Bounds on the charge gap of a C₁₂H₁₂ non-Kekulé diradical with one hexagon in the Hubbard model

The molecule is C₁₂H₁₂, with the SMILES [CH2]C(=C)c1ccccc1C([CH2])=C. Its 12 carbons, numbered in that order, have one π orbital each, and the 12 bonds are 1–2–3, 4–5–…–11, 2–4, 4–9 and 10–12. The Hamiltonian is H = −t Σ hᵢⱼ + U Σ nᵢ↑nᵢ↓, where hᵢⱼ = Σσ (c†ᵢσ cⱼσ + h.c.) hops along a bond. Here t = 1 and U = 1, so energies are in units of t.

E(N) is the lowest energy of this finite lattice model with N π electrons and any spin. We bound Δ = E(13) + E(11) − 2E(12), the model's ionization energy less its electron affinity.

Bounds are rounded outwards (lower ones down, upper ones up). Differences and percentages come from the printed numbers.

The Hückel levels are ±2.323, ±1.695, ±1.545, ±0.902, ±0.729 and 0 (twice), so 12 free electrons leave an open shell, with two in the two orbitals at 0. The graph is bipartite, so particle–hole symmetry gives E(13) = E(11) + 1.

energy | N = 11 | N = 12 | N = 13 | second difference
free electrons | −14.388 | −14.388 | −14.388 | 0.000
least interaction energy | 0 | 0 | 1 | 1
best determinant found (upper bounds) | −11.914 | −11.672 | −10.914 | 0.516
Lanczos vector (upper bounds) | −12.100 | −11.853 | −11.100 | 0.506

The Lanczos vectors have spins 1/2, 0 and 1/2. To prove Δ > 0, lower bounds on E(11) and E(13) must add up to more than 2×(−11.853) = −23.706. For each N we minimize ⟨H⟩ over moments for which ⟨A†B⟩ is a positive semidefinite matrix and ⟨A†(Σnᵢ − N)⟩ = 0, averaging over the eight permutations of the atoms that preserve H, and verify the dual solution in interval arithmetic. For N = 11 and 13 every multiplet has a member with total Sᶻ = ½, so that is fixed too. Rung 0 draws A and B from 1, cᵢσ, nᵢ, nᵢ↑nᵢ↓, cᵢ↑cᵢ↓ and the spins Sᵢ, and each later rung adds a family, all together with adjoints, spin-rotated images and i ↔ j.

rung | added | most moments | seconds | E(11) ≥ | E(12) ≥ | E(13) ≥ | Δ ≥ | Δ ≤
0 | – | 335 | 0.6 | −14.388 | −14.388 | −13.388 | −4.070 | 5.576
1 | nᵢ↓cᵢ↑ on the 12 atoms | 479 | 0.8 | −12.350 | −12.143 | −11.350 | 0.006 | 1.086
2 | Sᶻᵢcⱼ↑ + S⁻ᵢcⱼ↓ on the 12 bonds | 1008 | 3.4 | −12.240 | −11.957 | −11.240 | 0.226 | 0.714
3 | Sᶻᵢcₖ↑ + S⁻ᵢcₖ↓ on the 16 pairs i, k two bonds apart | 2237 | 21 | −12.170 | −11.885 | −11.170 | 0.366 | 0.570
4 | c†ᵢσ cⱼσ′ and cᵢσ cⱼσ′ on the 12 bonds | 2893 | 37 | −12.166 | −11.884 | −11.166 | 0.374 | 0.568
5 | c†ⱼ↓cᵢ↑cᵢ↓ on the 12 bonds | 3986 | 74 | −12.149 | −11.877 | −11.149 | 0.408 | 0.554

Rung 1 is the first to prove Δ > 0. By the last, 12 electrons are favoured over both 11 and 13 for every chemical potential between −11.853 + 12.149 = 0.296 and −11.149 + 11.853 = 0.704. The last brackets on the three energies are 0.049, 0.024 and 0.049 wide, which makes that on Δ 0.146 wide, or 29% of the trial states' |Δ|.

Rung 4 gives these bounds when it is told less about the sector.

rung 4 with | E(11) ≥ | E(12) ≥ | E(13) ≥ | Δ ≥ | Δ ≤
no condition on Sᶻ | −12.178 | −11.884 | −11.178 | 0.350 | 0.568
only ⟨Σnᵢ⟩ = N | −12.178 | −11.884 | −11.178 | 0.350 | 0.568

These are some of the last rung's uncertified moments, with the symmetry-averaged trial states' in brackets.

moment | N = 11 | N = 12 | N = 13
⟨n₁⟩ | 0.788 (0.777) | 1.000 (1.000) | 1.212 (1.223)
⟨n₂⟩ | 0.955 (0.961) | 1.000 (1.000) | 1.045 (1.039)
⟨n₄⟩ | 0.990 (0.997) | 1.000 (1.000) | 1.010 (1.003)
⟨n₅⟩ | 0.989 (0.993) | 1.000 (1.000) | 1.011 (1.007)
⟨n₆⟩ | 0.989 (0.995) | 1.000 (1.000) | 1.011 (1.006)
Σ⟨nᵢ↑nᵢ↓⟩ | 1.983 (2.075) | 2.277 (2.320) | 2.983 (3.075)

For other values of U rung 3 gives:

U | E(11) | E(12) | E(13) | Δ ≥ | trial Δ | Δ ≤
2 | [−10.471, −10.232] | [−9.842, −9.742] | [−8.471, −8.232] | 0.542 | 1.020 | 1.220
4 | [−8.291, −7.722] | [−6.931, −6.702] | [−4.291, −3.722] | 0.822 | 1.960 | 2.418
8 | [−6.187, −5.449] | [−4.025, −3.806] | [1.813, 2.551] | 3.238 | 4.714 | 5.152
16 | [−4.670, −3.946] | [−2.084, −1.979] | [11.330, 12.054] | 10.618 | 12.066 | 12.276